Extinction rate of a population with infection, one-way infection and gap filling

Each site of an infinite chain is empty (0) or holds a particle (1). Strings of adjacent sites change as follows:
1 → 0 at rate 1
10 → 11 and 01 → 11 at rate 0.25 each
10 → 11 at rate 0.5
101 → 111 at rate 0.5
Bound the gap α above the empty state: the supremum of the rates at which the mean particle number decays exponentially from every finite start.

Bounds are rounded outwards (lower ones down, upper ones up). The percentage width comes from the printed bounds.

Let [w] count the occurrences of a pattern w, with * for any site, and let a prime denote the expected rate of change. Empty sites can be eliminated, as in [10] = [1] − [11]. Then
[1]′ = −[11] + 0.5[1*1] − 0.5[111]
[11]′ = [1] − 3[11] + 2[1*1] − 2[111]

Lower bounds. These equations need not close. It is enough to find a combination F, at least a multiple of the particle number, with F′ ≤ −γF in every finite configuration; then α ≥ γ.
- F = [1] has F′ = −[11] + 0.5[1*1] − 0.5[111]. On the configurations 1, 11, 101, 111, 1001, 1011, 1101, 1111, −F′/F is 0, 0.50, −0.25, 0.67, 0, 0.17, 0.17, 0.75. In general −F′ + 0.5F = 1.5[11] + 0.5[001] ≥ 0, which does not show decay.
- F = 50[1] − 19[11] = 31[1] + 19[01] has F′ = −19[1] + 7[11] − 13[1*1] + 13[111]. On the configurations 1, 11, 101, 111, 1001, 1011, 1101, 1111, −F′/F is 0.38, 0.38, 0.51, 0.38, 0.38, 0.48, 0.48, 0.38. In general −F′ − 0.38F = 0.22[11] + 13[101] ≥ 0, so α ≥ 0.38.

Upper bounds. Ending the process once its particles span more than 3 sites only speeds the decay. The shapes 1, 11, 101, 111 then have the generator G = [[−2,1,0,0], [2,−3,0,1], [2,0,−4.5,1.5], [0,2,1,−4]]. The vector f = (12, 16, 11, 13) has −Gf = (8, 11, 6, 9) ≤ 0.693f, so α ≤ 0.693. Widths 2, 4, 6, 9, 12 with f optimized give 1.00, 0.538, 0.439, 0.4057, 0.4003 (the last in 4 s).

An F with F′ ≥ −γF likewise gives α ≤ γ. Linear programs over the patterns up to each length, verified in integers, give:
length | α ≥ | α ≤ | seconds
1 | fails (≈ −0.50) | 1.00 | 0.2
2 | 0.381 | 0.500 | 0.2
3 | 0.3954 | 0.449 | 0.2
4 | 0.3983 | 0.425 | 0.2
5 | 0.3990 | 0.413 | 0.3
6 | 0.3992 | 0.4061 | 0.7
8 | 0.3992 | 0.4012 | 9.7

So 0.3992 ≤ α ≤ 0.4003, a width of 0.27% of the upper bound. Of the lengths tried, 2 is the first to prove exponential extinction.